34 particles with the Riesz repulsion 1/r² in a periodic 3D cell

34 identical classical particles lie in a periodic cell of volume 34, which is the primitive cell of a bcc lattice. They and their images interact by v(r) = 1/r², in a uniform neutralizing background. Enclose e₀, the least value of the energy per particle e.

Bounds are rounded outwards (lower ones down, upper ones up). Gaps come from the printed bounds.

The edges are 3.535, 3.535, 3.535, and the wave exp(2πik·x) with indices (n₁ n₂ n₃) has k² = q/8.33, where q = n₁² + n₂² + n₃² + n₁n₂ + n₁n₃ + n₂n₃. Take Ewald's split v = s + w with s = ∫ exp(−τr²) dτ over τ > π, and let a hat denote the Fourier transform. Then e = b + ½ Σ s(r) + ½ Σ m ŵ(k). The first sum is over a particle's partners and images, averaged over particles, and the second over k ≠ 0, with m = |Σ exp(2πik·x)|²/1156. The constant is b = [−ŝ(0) − w(0)]/2 = −4.71239. Both sums are nonnegative, so e₀ ≥ −4.713.

A Bravais lattice fits if its reciprocal basis has integer indices with determinant ±34. The best found are:
basis | q | first three r (partners) | ½ Σ s | ½ Σ m ŵ | e, at most
(3 1 −1) (1 −3 −1) (2 −3 2) | 10, 10, 9 | 1.08 (2), 1.094 (2), 1.1 (2) | 0.0944 | 0.0863 | −4.5316
(2 1 0) (1 −4 2) (1 1 −4) | 7, 11, 11 | 1.01 (2), 1.038 (2), 1.04 (2) | 0.1182 | 0.1133 | −4.4808
(2 −2 −2) (3 −2 1) (1 3 −2) | 8, 9, 9 | 0.99 (4), 1.079 (2), 1.286 (4) | 0.12576 | 0.11090 | −4.4757
(1 0 2) (3 −3 −1) (3 1 −3) | 7, 10, 10 | 0.997 (2), 1.004 (2), 1.094 (2) | 0.1267 | 0.1199 | −4.4657
None of 304 numerical descents beats the first.

Following Delsarte and Yudin, move a function g(x) = Σ g_k cos(2πk·x)/34 from the first sum to the second. Both stay nonnegative if g lies below s summed over images and g_k ≥ −ŵ(k), and the bound rises by [g₀ − g(0)]/2. Linear programs find g, and Taylor bounds on boxes prove the inequality. Gaps are relative to the 0.181 between b and the upper bound. Unused waves have g_k = 0, so their ½ Σ m ŵ is dropped, which is listed for the best trial on the same scale. The relaxed (dual) optimum can give an unused wave an impossible m ≤ −0.002, and the first with k² < 5.5 is named.
q up to | waves | lower bound | gap | dropped | violated | seconds
3 | 42 | −4.687 | 86% | 48% | m(2 0 0) = −0.28 | 0.3
6 | 86 | −4.640 | 60% | 48% | m(3 0 −1) = −0.074 | 0.2
10 | 200 | −4.5963 | 36% | 13% | m(4 1 −2) = −0.14 | 0.6
20 | 554 | −4.5431 | 6.4% | under 0.1% | m(5 0 −1) = −0.088 | 0.98
29 | 958 | −4.5412 | 5.3% | under 0.1% | m(6 0 −1) = −0.013 | 3.1
40 | 1504 | −4.5410 | 5.2% | under 0.1% | m(7 1 −4) = −0.020 | 8.1
So −4.5410 ≤ e₀ ≤ −4.5316.

Some waves of the best certificate, with m averaged over those related by symmetry (uncertified; 0 means zero within the solvers' tolerance):
indices | number | q | k | ŵ | ŵ + g_k | m, relaxed | m, trial
(1 0 0) | 12 | 1 | 0.346 | 3.49 | 3.58 | 0 | 0
(1 1 −1) | 6 | 2 | 0.490 | 1.41 | 1.42 | 0 | 0
(2 0 −1) | 24 | 3 | 0.600 | 0.694 | 0.669 | 0 | 0
(2 0 0) | 12 | 4 | 0.693 | 0.374 | 0.331 | 0 | 0
(2 1 −1) | 24 | 5 | 0.775 | 0.211 | 0.157 | 0 | 0
(3 −1 −1) | 8 | 6 | 0.849 | 0.124 | 0.0682 | 0 | 0
(3 0 −1) | 48 | 7 | 0.917 | 0.0739 | 0.0299 | 0 | 0
(2 2 −2) | 6 | 8 | 0.980 | 0.0450 | 0.00081 | 0 | 0
(3 0 0) | 12 | 9 | 1.039 | 0.0277 | 0.0012 | 0 | 0
(3 1 −2) | 24 | 9 | 1.039 | 0.0277 | 0 | 0.016 | 0.083
(3 1 −1) | 24 | 10 | 1.096 | 0.0173 | 0 | 0.23 | 0.17
(4 −1 −1) | 24 | 11 | 1.149 | 0.0109 | 0 | 0.13 | 0.083
(4 0 −2) | 24 | 12 | 1.200 | 0.00687 | 0 | 0.089 | 0.083
(3 2 −2) | 24 | 13 | 1.249 | 0.00437 | 0 | 0.068 | 0
(4 0 −1) | 48 | 13 | 1.249 | 0.00437 | 0 | 0.0039 | 0.042
(4 1 −2) | 48 | 15 | 1.342 | 0.00180 | 0.0020 | 0 | 0.042
Over all waves, and from unrounded values, the trial's ½ Σ (ŵ + g_k) m is 25% of the gap, with 21% from (4 1 −2), and its pairs' s − g is the rest.

The infinite fcc crystal has e = −4.5372. That lies within the enclosure, so no frustration is proved.